Klein–Gordon levels of a spinless particle in the exponential well, from both sides

In the continuum in two dimensions (ħ = c = 1, unit mass), (E − V)²ψ = (1 − ∇²)ψ with V = −0.4e^(−0.05r). Bound the lowest positive E for m = 0, |m| = 1 and |m| = 2. Errors are relative to the binding energy 1 − E.

Bounds are rounded outwards (lower ones down, upper ones up). Errors come from the printed numbers.

In each sector, and for any φ(r), completing a square gives 1 − ∇² ≥ M = 1 + φ′ + (2|m| + 1)φ/r − φ². A solution needs (E − V)² ≥ M somewhere, and V ≤ 0, so E ≥ inf L with L = V + √M. From above, a trial energy E < 1 is at or above the level once ⟨(E − V)²⟩ ≥ 1 + ⟨p²⟩ in some state, so any reduced radial function u gives E ≤ ⟨V⟩ + √(1 + ⟨p²⟩ − ⟨V²⟩ + ⟨V⟩²). From a simple start, and with coefficients from convex optimization, each step adds the term that does best and can be rounded and proved in interval arithmetic, with near ties going to the shorter formula. A few of the others, picked by rank, are compared with it, using unrounded and uncertified optima. The tables give L at a few radii, the lower bound's error, and the time to round and prove it. Errors are measured from the middle of a validated node count's interval.

Take m = 0.
1. With φ = 0.2, M = 0.2/r + 0.96 and L ≥ 0.666, tightest at r ≈ 2.3.
2. Adding e^(−0.2r) removes 96% of the error. That gain would be 96% as large with r e^(−0.1r) and 41% with r/(1 + r). With φ = 0.45 − 0.445e^(−0.2r), M = 0.45/r + 0.7975 − 0.445e^(−0.2r)/r + 0.4895e^(−0.2r) − 0.198025e^(−0.4r) and L ≥ 0.69228, tightest at r ≈ 4.2.
3. Adding r/√(25 + r²) removes 75% of the error. That gain would be 72% as large with r e^(−0.1r) and 2.9% with 1/(0.1 + r). With φ = 0.68 − 0.6799e^(−0.2r) − 0.1943r/√(25 + r²), φ′ + φ/r = 0.68/r + 0.13598(r − 5)e^(−0.2r)/r − 0.1943(50 + r²)/(25 + r²)^(3/2) and L ≥ 0.69302, tightest at r ≈ 1.8 and 5.7.
A node count gives 0.6932603 < E < 0.6932604.
step | L(0.4) | L(1.5) | L(3.3) | L(5.7) | L(9) | error | time
1 | 0.816 | 0.675 | 0.671 | 0.697 | 0.736 | 8.9% | 10 ms
2 | 0.69358 | 0.69271 | 0.69248 | 0.69306 | 0.70142 | 0.32% | 50 ms
3 | 0.69322 | 0.69304 | 0.69319 | 0.69303 | 0.69574 | 0.078% | 0.2 s
u = √r e^(−0.25r) has ⟨p²⟩ = 1/16 = 0.0625, ⟨V⟩ = −40/121 ≈ −0.33058 and ⟨V²⟩ = 1/9 ≈ 0.11111, so the root is about 1.02989 and E ≤ 0.6994 (2.0%). u = √r e^(−0.566√(r² + 64)) has ⟨p²⟩ ≈ 0.0583305, ⟨V⟩ ≈ −0.3349218 and ⟨V²⟩ ≈ 0.1132309, so the root is about 1.0282374 and E ≤ 0.693316 (0.018%). The Schrödinger level, near 0.694202 with its rest mass, is too high by about 0.31%.

Take |m| = 1.
1. With φ = 0.3, M = 0.9/r + 0.91 and L ≥ 0.732, tightest at r ≈ 5.3.
2. Adding r e^(−0.05r) removes 97% of the error. That gain would be 99% as large with e^(−0.1r). With φ = 0.03 + 0.0596r e^(−0.05r), M = 0.09/r + 0.9991 + 0.2384e^(−0.05r) − 0.006556r e^(−0.05r) − 0.00355216r²e^(−0.1r) and L ≥ 0.74815, tightest at r ≈ 8.3.
3. Adding r/(10 + r) removes 55% of the error. That gain would be 63% as large with r/√(4 + r²). With φ = 0.006 + 0.017r e^(−0.05r) + 0.567r/(10 + r), φ′ + 3φ/r = 0.018/r + 0.00085(80 − r)e^(−0.05r) + 0.567(40 + 3r)/(10 + r)² and L ≥ 0.74838, tightest at r ≈ 2.3 and 7.2.
A node count gives 0.7485670 < E < 0.7485671.
step | L(2) | L(3.6) | L(5.9) | L(8.7) | L(10) | error | time
1 | 0.804 | 0.743 | 0.733 | 0.748 | 0.757 | 6.6% | 10 ms
2 | 0.74996 | 0.74820 | 0.74838 | 0.74817 | 0.74848 | 0.17% | 40 ms
3 | 0.74842 | 0.74850 | 0.74843 | 0.74850 | 0.74884 | 0.074% | 0.1 s
u = r^(3/2) e^(−0.3r) has ⟨p²⟩ = 0.09, ⟨V⟩ = −41472/142805 ≈ −0.29041 and ⟨V²⟩ = 5184/60025 ≈ 0.08636, so the root is about 1.04306 and E ≤ 0.7527 (1.6%). u = r^(3/2) e^(−0.572√(r² + 100)) has ⟨p²⟩ ≈ 0.0904607, ⟨V⟩ ≈ −0.2950627 and ⟨V²⟩ ≈ 0.0882865, so the root is about 1.0436648 and E ≤ 0.748603 (0.014%).

Take |m| = 2.
1. With φ = 0.33, M = 1.65/r + 0.8911 and L ≥ 0.779, tightest at r ≈ 7.5.
2. Adding e^(−0.1r) removes 99% of the error. That gain would be 96% as large with r/(400 + r²). With φ = 0.567 − 0.5383e^(−0.1r), M = 2.835/r + 0.678511 − 2.6915e^(−0.1r)/r + 0.6642622e^(−0.1r) − 0.28976689e^(−0.2r) and L ≥ 0.79088, tightest at r ≈ 5.2 and 11.
3. Adding r e^(−r) removes 43% of the error. That gain would be 60% as large with r/(25 + r²). With φ = 0.566 − 0.53695e^(−0.1r) − 0.03r e^(−r), M = 2.83/r + 0.679644 − 2.68475e^(−0.1r)/r + 0.6615224e^(−0.1r) − 0.2883153025e^(−0.2r) − 0.18e^(−r) + 0.06396r e^(−r) − 0.032217r e^(−1.1r) − 0.0009r²e^(−2r) and L ≥ 0.790938, tightest at r ≈ 4.8 and 10.
A node count gives 0.7910147 < E < 0.7910148.
step | L(3) | L(5.6) | L(8.2) | L(11) | L(20) | error | time
1 | 0.856 | 0.787 | 0.780 | 0.790 | 0.840 | 5.7% | 10 ms
2 | 0.79235 | 0.79090 | 0.79096 | 0.79088 | 0.79446 | 0.064% | 60 ms
3 | 0.790992 | 0.790950 | 0.790975 | 0.790952 | 0.79477 | 0.037% | 0.2 s
u = r^(5/2) e^(−0.34r) has ⟨p²⟩ = 0.1156, ⟨V⟩ ≈ −0.26132 and ⟨V²⟩ ≈ 0.07024, so the root is about 1.05530 and E ≤ 0.7940 (1.4%). u = r^(5/2) e^(−0.584√(r² + 144)) has ⟨p²⟩ ≈ 0.1125985, ⟨V⟩ ≈ −0.2631608 and ⟨V²⟩ ≈ 0.0705017, so the root is about 1.0542061 and E ≤ 0.791046 (0.015%).

Without the node counts, the best bounds above put the steps from one of these levels to the next between 0.05506 and 0.05559, and between 0.04233 and 0.04267.